A local average in the hard-core lattice gas on a two-dimensional net with coordination 3 and 4

The infinite net has sites A, B and C in each cell (x,y). The bonds are A–B, A–C, A–C(0,−1), B–B(1,0), B–C and their translates, where a bare letter means cell 0. Each site holds n = 0 or 1 particles. The Boltzmann weight has a factor (1 − nᵢnⱼ) for each bond and (1/2)^nᵢ for each site. Bound ⟨nᵢ⟩ on site A, averaged over the lattice's symmetries, in any periodic Gibbs state.

Bounds are rounded outwards (lower ones down, upper ones up), and the gaps between them come from the printed numbers.

Averaging over lattice symmetries keeps a state Gibbs. In a Gibbs state any finite set of free sites has Boltzmann probabilities given its boundary (the Dobrushin–Lanford–Ruelle equations), but the boundary's distribution is unknown. So any quantity's average lies between its least and greatest conditional mean, and terms that average to zero by symmetry may be added to it first. The tables give these conditional means, with one boundary state for each distinct row of means, and in each ⟨X⟩ is the wanted average. Boundary states that break an exclusion, or leave the free sites no allowed state, cannot occur and are left out.

Let site 0 = A be free, with the boundary 1 = B, 2 = C, 3 = C(0,−1). Take X = n₀ and Y = n₂. By symmetry ⟨X⟩ = ⟨Y⟩.
boundary | odds 0:1 | X | Y | X − (X − Y) | X − (1/4)(X − Y)
000 | 2:1 | 1/3 | 0 | 0 | 1/4
001 | 1:0 | 0 | 0 | 0 | 0
010 | 1:0 | 0 | 1 | 1.000 | 1/4
X − (X − Y) is least at 000 and 001, so ⟨X⟩ ≥ 0. X − (1/4)(X − Y) is greatest at 000 and 010, so ⟨X⟩ ≤ 1/4.

Let sites 0 = A and 1 = B be free, with the boundary 2 = C, 3 = C(0,−1), 4 = B(1,0), 5 = B(−1,0). Take X = n₀, Y = (n₂ + n₃)/2, V = n₁ and W = (n₄ + n₅)/2. By symmetry ⟨X⟩ = ⟨Y⟩ and ⟨V⟩ = ⟨W⟩.
boundary | odds 00:01:10 | X | Y | V | W | X − (1/3)(X − Y) | X − (5/23)(X − Y) + (2/23)(V − W)
0000 | 2:1:1 | 1/4 | 0 | 1/4 | 0 | 1/6 | 5/23
0001 | 2:0:1 | 1/3 | 0 | 0 | 1/2 | 0.222 | 5/23
0011 | 2:0:1 | 1/3 | 0 | 0 | 1 | 0.222 | 0.174
0100 | 2:1:0 | 0 | 1/2 | 1/3 | 0 | 1/6 | 0.138
0101 | 1:0:0 | 0 | 1/2 | 0 | 1/2 | 1/6 | 0.065
0111 | 1:0:0 | 0 | 1/2 | 0 | 1 | 1/6 | 0.022
1000 | 1:0:0 | 0 | 1/2 | 0 | 0 | 1/6 | 0.109
1100 | 1:0:0 | 0 | 1 | 0 | 0 | 0.333 | 5/23
1101 | 1:0:0 | 0 | 1 | 0 | 1/2 | 0.333 | 0.174
1111 | 1:0:0 | 0 | 1 | 0 | 1 | 0.333 | 0.130
X − (1/3)(X − Y) is least at 0000, 0100 and three other rows, so ⟨X⟩ ≥ 1/6. X − (5/23)(X − Y) + (2/23)(V − W) is greatest at 0000, 0001 and 1100, so ⟨X⟩ ≤ 5/23.

Let sites 0 = A, 1 = B and 2 = C be free, with the boundary 3 = C(0,−1), 4 = B(1,0), 5 = B(−1,0), 6 = A(0,1). Take X = (n₀ + n₂)/2, Y = (n₃ + n₆)/2, V = n₁ and W = (n₄ + n₅)/2. By symmetry ⟨X⟩ = ⟨Y⟩ and ⟨V⟩ = ⟨W⟩.
boundary | odds 000:001:010:100 | X | Y | V | W | X − (1/5)(X − Y) + (1/30)(V − W) | X − (1/8)(X − Y) + (1/16)(V − W)
0000 | 2:1:1:1 | 1/5 | 0 | 1/5 | 0 | 1/6 | 3/16
0001 | 2:0:1:1 | 1/8 | 1/2 | 1/4 | 0 | 0.208 | 3/16
0010 | 2:1:0:1 | 1/4 | 0 | 0 | 1/2 | 0.183 | 3/16
0011 | 2:0:0:1 | 1/6 | 1/2 | 0 | 1/2 | 0.217 | 0.177
0110 | 2:1:0:1 | 1/4 | 0 | 0 | 1 | 1/6 | 0.156
0111 | 2:0:0:1 | 1/6 | 1/2 | 0 | 1 | 0.200 | 0.146
1001 | 2:0:1:0 | 0 | 1 | 1/3 | 0 | 0.211 | 0.146
1011 | 1:0:0:0 | 0 | 1 | 0 | 1/2 | 0.183 | 0.094
1111 | 1:0:0:0 | 0 | 1 | 0 | 1 | 1/6 | 0.063
X − (1/5)(X − Y) + (1/30)(V − W) is least at 0000, 0110 and 1111, so ⟨X⟩ ≥ 1/6. X − (1/8)(X − Y) + (1/16)(V − W) is greatest at 0000, 0001 and 0010, so ⟨X⟩ ≤ 3/16.

Using every such identity gives a linear program for the boundary states' probabilities. Each row below adds one set of free sites, which replaces any that it contains. Gaps are relative to |⟨nᵢ⟩|, which is 0.182 at the last row's midpoint.
region added | unknowns | ⟨nᵢ⟩ ≥ | ⟨nᵢ⟩ ≤ | gap | time
each single site | 12 | 0.153 | 0.223 | 38% | 0.01 s
A, C | 12 | 0.153 | 0.206 | 29% | <0.01 s
C(0,−1), A | 18 | 0.153 | 0.194 | 23% | 0.01 s
A, B | 24 | 0.166 | 0.188 | 12% | 0.02 s
A, C, A(0,1) | 24 | 0.175 | 0.188 | 7.1% | 0.02 s
A, B, C | 21 | 0.1769 | 0.1869 | 5.5% | 0.01 s
A, C, A(0,1), C(0,1) | 19 | 0.1769 | 0.1867 | 5.4% | 0.01 s
A, C, A(0,1), C(0,1), A(0,2) | 33 | 0.1776 | 0.1856 | 4.4% | 0.02 s
A, C, A(0,1), C(0,1), A(0,2), C(0,2) | 29 | 0.1776 | 0.1856 | 4.4% | 0.01 s
A, C, A(0,1), C(0,1), A(0,2), C(0,2), A(0,3) | 57 | 0.1776 | 0.1855 | 4.3% | 0.03 s

In row 10, the range is [0.0000, 0.2683] from one region and its own symmetries alone, [0.1728, 0.1863] with identities between single sites and [0.1776, 0.1855] with those between pairs. The largest shifts, in total variation, that each neighbour alone can cause in a site's distribution sum to as much as 4×1/3 ≈ 1.33, so Dobrushin's criterion does not apply. With the weight (1/2)^(nᵢ) changed to w^(nᵢ), row 10 gives [0.1137, 0.1159] at w = 1/5, [0.1491, 0.1539] at w = 1/3, [0.1972, 0.2078] at w = 2/3 and [0.2091, 0.2216] at w = 4/5.